Which of P, Q, G, T1 and T2 are needed: one B=O bond and one B–H σ bond of borinic acid with the three bonds at B each 40° out of plane

Borinic acid (BH₃O, SMILES BO), with the three bonds at B each 40° out of plane. Bond lengths in Å: B–O 1.32; B–H3 1.17. We keep 6 electrons in 6 atom-centred combinations of RHF/6-31G* orbitals, and freeze the other 10. They are 1 = sp(B→O), 2 = sp(O→B), 3 = sp(B→H3), 4 = s(H3), 5 = sp(B), 6 = p(O).

H = Σ h_pq E_pq + ½ Σ (pq|rs)(E_pq E_rs − δ_qr E_ps), where E_pq = a_p†a_q + b_p†b_q, and a and b annihilate up and down electrons. Our bounds are for this finite model, defined by these rounded integrals, with h_pq = h_qp, (pq|rs) = (qp|rs) = (rs|pq) and all others zero. Repulsion integrals under 6 were replaced by their mean field. All energies are in millihartree.
h11 = −2361, h22 = −3781, h33 = −2226, h44 = −2096, h55 = −2139, h66 = −3135, h12 = −660, h13 = −176, h14 = −165, h15 = −57, h16 = −10, h23 = −79, h24 = −47, h25 = 52, h26 = −13, h34 = −373, h35 = −7, h36 = −64, h45 = 114, h46 = −28, h56 = 106
(11|11) = 586, (11|22) = 522, (11|33) = 506, (11|44) = 360, (11|55) = 483, (11|66) = 414, (22|22) = 1095, (22|33) = 383, (22|44) = 334, (22|55) = 375, (22|66) = 796, (33|33) = 646, (33|44) = 447, (33|55) = 476, (33|66) = 319, (44|44) = 833, (44|55) = 314, (44|66) = 303, (55|55) = 556, (55|66) = 322, (66|66) = 791
(12|12) = 20, (13|13) = 53, (15|15) = 45, (16|16) = 10, (26|26) = 98, (34|34) = 10, (35|35) = 46, (45|45) = 10
(11|12) = 40, (11|13) = 42, (11|15) = 8, (11|16) = −9, (11|26) = −6, (11|34) = −7, (11|35) = −18, (11|45) = 6, (22|12) = 30, (22|13) = 62, (22|15) = 18, (22|23) = −27, (22|24) = 8, (22|25) = −31, (22|26) = −6, (22|35) = −20, (22|36) = 12, (22|56) = 6, (33|12) = 11, (33|13) = 26, (33|15) = −18, (33|25) = 6, (33|34) = 9, (33|36) = −7, (33|45) = −9, (33|56) = 7, (44|12) = 14, (44|13) = 41, (44|15) = −21, (44|16) = 15, (44|24) = 7, (44|26) = 20, (44|35) = −22, (44|45) = −47, (44|46) = 8, (55|12) = 12, (55|13) = 8, (55|15) = 17, (55|16) = −15, (55|25) = 7, (55|26) = −11, (55|34) = −10, (55|35) = 11, (55|45) = 20, (66|12) = 12, (66|13) = 42, (66|15) = 18, (66|16) = 6, (66|23) = −22, (66|24) = 7, (66|25) = −20, (66|35) = −16, (66|36) = 10, (66|56) = 11
(12|13) = 13, (12|56) = −6, (13|35) = −6, (13|45) = −7, (15|16) = −12, (15|26) = −18, (15|35) = 7, (16|26) = 13, (26|35) = −6

We want the energy E of the lowest singlet to within 1.5. In which order should the standard conditions be added, and which make others redundant? The variational 2-RDM (two-electron reduced density matrix) lower bound, or bootstrap, is a semidefinite program. Its unknowns are the one- and two-body moments (expectation values), and it minimizes ⟨H⟩ under conditions that the true state meets. The moments that it finds, the minimizer, need not be those of any state. They can be taken real, and averaged over spin rotations. They obey the sum rules ⟨N⟩ = 6, ⟨E_pq N⟩ = 6⟨E_pq⟩ and ⟨S²⟩ = 0, with ⟨b_p†a_q S₊⟩ = 0 since S₊ = Σ a_p†b_p annihilates a singlet. The usual conditions are ⟨O†O⟩ ≥ 0 for every O that removes two electrons (the P condition), adds two (Q) or moves one (G), and each splits into a singlet and a triplet block by the spin of O. We start with Q alone. We leave aside doublet T2, which is by far the largest block. At each step we try several further conditions, and keep the cheapest that meets the target, or else the cheapest that gains at least three quarters as much as the best.

For orbital 1, say, α1 = a1†a1, β1 = b1†b1, α1′ = 1 − α1, n1 = E11, q1 = n1 − 1, S1 is its spin, and s1 projects on single occupation. A configuration lists the number of electrons in each orbital. The upper bound comes from a trial state, here the lowest singlet eigenvector, at −11759.882. Its main configurations, with their weights rounded down, are 111102 16.6%, 021102 16.4%, 021111 13.7%, 111111 8.3%, 022002 6.4%, 112002 6.0%. Numbers are computed in floating point unless they are called proved. Proved bounds are rounded outwards. Unproved energies and gains can be off by 1 in their last digit, as we round them so that they add up. Working uses the printed numbers, an expectation value given without working uses the unrounded moments, and a 0 may be a small number rounded.

Step 1. Q alone gives −13488.287, which leaves a gap of 1728.405. We show a few of the moments, rounded, in units of 10⁻³. We mostly pick ones that differ a lot from the trial state's, or that a test below depends on.
moment | meaning | trial state | minimizer
q5 | excess electrons in sp(B) | −582 | 865
s4 | s(H3) singly occupied | 603 | 1830
q1q4 | excess electrons in sp(B→O) times excess electrons in s(H3) | 14 | 3308
S1·S4 | spin correlation of sp(B→O) and s(H3) | −9 | −891
E21 | an electron from sp(B→O) to sp(O→B) | 870 | 1407
E21q4 | an electron from sp(B→O) to sp(O→B), times excess electrons in s(H3) | −16 | −2808
E43n4 | an electron from sp(B→H3) to s(H3), times electrons in s(H3) | 469 | 1403
Against the trial state, the minimizer changes the terms of H that move no electrons by −865.68. Among the others, it saves most on moving an electron from sp(B→O) to sp(O→B) (−576.68), then an electron from sp(B→H3) to s(H3) (−330.73).

To find the numbered tests, we scan thousands of simple inequalities at the minimizer, and pick a few that it breaks, favouring short ones with a large estimated gain.

(1) This tests the amplitude for moving an electron from sp(B→O) to sp(O→B) with the G operators u = b4†a1 and v = b4†a2.
⟨u†u⟩ = ⟨α1β4′⟩ = ⟨α1 − α1β4⟩ = 76 − 953 = −877, which is already impossible
⟨v†v⟩ = ⟨α2β4′⟩ = ⟨α2 − α2β4⟩ = 456 − 429 = 27
⟨u†v⟩ = ⟨a2†a1 − a2†a1β4⟩ = 703 − (−560) = 1263
For O = u − v, ⟨O†O⟩ = −877 + 27 − 2(1263) = −3376, which is impossible. The trial state gives 71.

(2) This tests the amplitude for moving an electron from sp(B→H3) to s(H3) with the P operators u = a3b4 and v = a4b4.
⟨u†u⟩ = ⟨α3β4⟩ = −461, which is already impossible
⟨v†v⟩ = ⟨α4β4⟩ = −832, which is already impossible
⟨u†v⟩ = ⟨a4†a3β4⟩ = 701
For O = u − v, ⟨O†O⟩ = −461 + (−832) − 2(701) = −2695, which is impossible. The trial state gives 17.3.

Erdahl's T1 condition is ⟨O†O + OO†⟩ ≥ 0 for any sum O of products of three annihilators. The three-body terms cancel. T2 is like T1, but for products of a creator followed by two annihilators. Doublet or quartet limits O to that spin.
A condition's cost is its number of Lagrange multipliers: one for an equation or inequality, and r(r + 1)/2 for each spin block with r rows, which makes 2034 for P, Q and G. Its least eigenvalue is that of its matrix at the current minimizer, in the moments' units, with a row for each distinct product of operators. Its gain is the rise in the bound when we add it and solve again.
condition | cost | least eigenvalue | gain
singlet P | 231 | −1991 | 1519.980
triplet P | 120 | −500 | 1215.928
singlet G | 666 | −5983 | 1714.035
triplet G | 666 | −2991 | 1625.342
doublet T1 | 2485 | −1995 | 1684.474
quartet T1 | 210 | −500 | 1211.483
quartet T2 | 4095 | −2991 | 1683.986
We keep singlet P, and the gap falls to 208.425.

Step 2.
moment | meaning | trial state | minimizer
q5 | excess electrons in sp(B) | −582 | −159
s5 | sp(B) singly occupied | 392 | 803
s6 | p(O) singly occupied | 389 | 790
q5q6 | excess electrons in sp(B) times excess electrons in p(O) | −599 | 228
E51 | an electron from sp(B→O) to sp(B) | 30 | −26

(3) This tests the amplitude for moving an electron from sp(B→O) to sp(O→B) with the T1 operators u = a1a6b6, v = a2a6b6 and w = a5a6b6, writing (u,v) for ⟨u†v + vu†⟩.
(u,u) = ⟨α1α6β6 + α1′α6′β6′⟩ = ⟨1 − α1 − α6 − β6 + α1α6 + α1β6 + α6β6⟩ = 1000 − 286 − 600 − 600 + 62 + 164 + 205 = −55, which is already impossible
(v,v) = ⟨α2α6β6 + α2′α6′β6′⟩ = ⟨1 − α2 − α6 − β6 + α2α6 + α2β6 + α6β6⟩ = 1000 − 717 − 600 − 600 + 326 + 343 + 205 = −43, which is already impossible
(w,w) = ⟨α5α6β6 + α5′α6′β6′⟩ = ⟨1 − α5 − α6 − β6 + α5α6 + α5β6 + α6β6⟩ = 1000 − 421 − 600 − 600 + 171 + 463 + 205 = 218
(u,v) = ⟨−a2†a1 + a2†a1α6 + a2†a1β6⟩ = −426 + 388 + 345 = 307
(u,w) = ⟨−a5†a1 + a5†a1α6 + a5†a1β6⟩ = −(−13) + (−135) + (−94) = −216
(v,w) = ⟨−a5†a2 + a5†a2α6 + a5†a2β6⟩ = −33 + 60 + 39 = 66
For O = 2u − 2v + w, (O,O) = 4(−55) + 4(−43) + 218 − 8(307) + 4(−216) − 4(66) = −3758, which is impossible. The trial state gives 269.

(4) This tests the amplitude for moving an electron from sp(B→O) to sp(B→H3) with the T2 operators u = b6†a3a5, v = b5†a3a5 and w = b6†a1a5.
(u,u) = ⟨α3α5β6′ + α3′α5′β6⟩ = ⟨β6 + α3α5 − α3β6 − α5β6⟩ = 600 + (−21) − 395 − 463 = −279, which is already impossible
(v,v) = ⟨α3α5β5′ + α3′α5′β5⟩ = ⟨β5 + α3α5 − α3β5 − α5β5⟩ = 421 + (−21) − 47 − 19 = 334
(w,w) = ⟨α1α5β6′ + α1′α5′β6⟩ = ⟨β6 + α1α5 − α1β6 − α5β6⟩ = 600 + 131 − 164 − 463 = 104
(u,v) = ⟨b6†b5 − b6†b5α3 − b6†b5α5⟩ = −277 − (−127) − (−42) = −108
(u,w) = ⟨a3†a1α5 − a3†a1β6⟩ = 129 − (−84) = 213
(v,w) = ⟨−a3†b6†b5a1⟩ = 47
For O = 3u + v − w, (O,O) = 9(−279) + 334 + 104 + 6(−108) − 6(213) − 2(47) = −4093, which is impossible. The trial state gives 2284.

condition | cost | least eigenvalue | gain
triplet P | 120 | −342 | 119.932
singlet G | 666 | −1002 | 199.439
triplet G | 666 | −239 | 124.043
doublet T1 | 2485 | −519 | 194.809
quartet T1 | 210 | −352 | 127.891
quartet T2 | 4095 | −535 | 195.817
We keep singlet G, and the gap falls to 8.986.

Step 3. The unit is now 10⁻⁴.
moment | meaning | trial state | minimizer
q3 | excess electrons in sp(B→H3) | 137 | 104
S1·S3 | spin correlation of sp(B→O) and sp(B→H3) | 76 | 191
S2·S4 | spin correlation of sp(O→B) and s(H3) | 77 | 188
S3·S4 | spin correlation of sp(B→H3) and s(H3) | −4433 | −4655
E21² | a pair from sp(B→O) to sp(O→B) | 3267 | 2999

(5) This tests the amplitude for moving an electron from sp(B→H3) to sp(B) with the P operators u = a3a4 and v = a4a5.
⟨u†u⟩ = ⟨α3α4⟩ = −7, which is already impossible
⟨v†v⟩ = ⟨α4α5⟩ = 1027
⟨u†v⟩ = ⟨−a5†a3α4⟩ = −162
For O = 6u + v, ⟨O†O⟩ = 36(−7) + 1027 + 12(−162) = −1169, which is impossible. The trial state gives 214.

(6) This tests the amplitude for moving an electron from sp(B→H3) to p(O) with the T2 operators u = b3†a3a4, v = b4†a3a4 and w = b3†a3a6.
(u,u) = ⟨α3β3′α4 + α3′β3α4′⟩ = ⟨β3 − α3β3 + α3α4 − β3α4⟩ = −41, which is already impossible
(v,v) = ⟨α3α4β4′ + α3′α4′β4⟩ = ⟨β4 + α3α4 − α3β4 − α4β4⟩ = 6
(w,w) = ⟨α3β3′α6 + α3′β3α6′⟩ = ⟨β3 − α3β3 + α3α6 − β3α6⟩ = 2979
(u,v) = ⟨b4†b3 − b4†b3α3 − b4†b3α4⟩ = 13
(u,w) = ⟨a6†a4α3 − a6†a4β3⟩ = 107
(v,w) = ⟨−a6†b4†b3a4⟩ = −304
For O = 9u − 6v − w, (O,O) = 81(−41) + 36(6) + 2979 − 108(13) − 18(107) + 12(−304) = −7104, which is impossible. The trial state gives 1854.

condition | cost | least eigenvalue | gain
triplet P | 120 | −37 | 2.604
triplet G | 666 | −118 | 5.335
doublet T1 | 2485 | −103 | 7.941
quartet T1 | 210 | −28 | 3.201
quartet T2 | 4095 | −132 | 8.015
We keep doublet T1, and the gap falls to 1.045.

That meets the target. Have later blocks made earlier ones redundant? We try without each, as long as one of P, Q and G stays whole to keep the moments bounded.
without | cost saved | gap
singlet P | 231 | 2.845
singlet G | 666 | 13.616
doublet T1 | 2485 | 8.986
The target needs each of these.

T2′ extends T2 by letting each of its two squares add its own single annihilators, on any of the same orbitals, to O.
We are left with singlet Q, triplet Q, singlet P, singlet G and doublet T1, which cost 3733 and leave 1.045. For comparison, P, Q and G leave 3.427, and all nine blocks leave 0.645. Adding all of T2′ to those, at a cost of 30201, would leave 0.054.

For the conditions that we kept, the Lagrange multipliers write H as a constant plus terms with nonnegative expectation values (a sum-of-squares certificate, too long to print). Rounding them and the trial state, checking in exact arithmetic and rounding the result outwards proves −11760.928 ≤ E ≤ −11759.882.
Evaluating the certificate in the trial state shows where the remaining gap is, rounded so as to add up: 0.076 in singlet Q, 0.025 in triplet Q, 0.060 in singlet P, 0.368 in singlet G and 0.516 in doublet T1.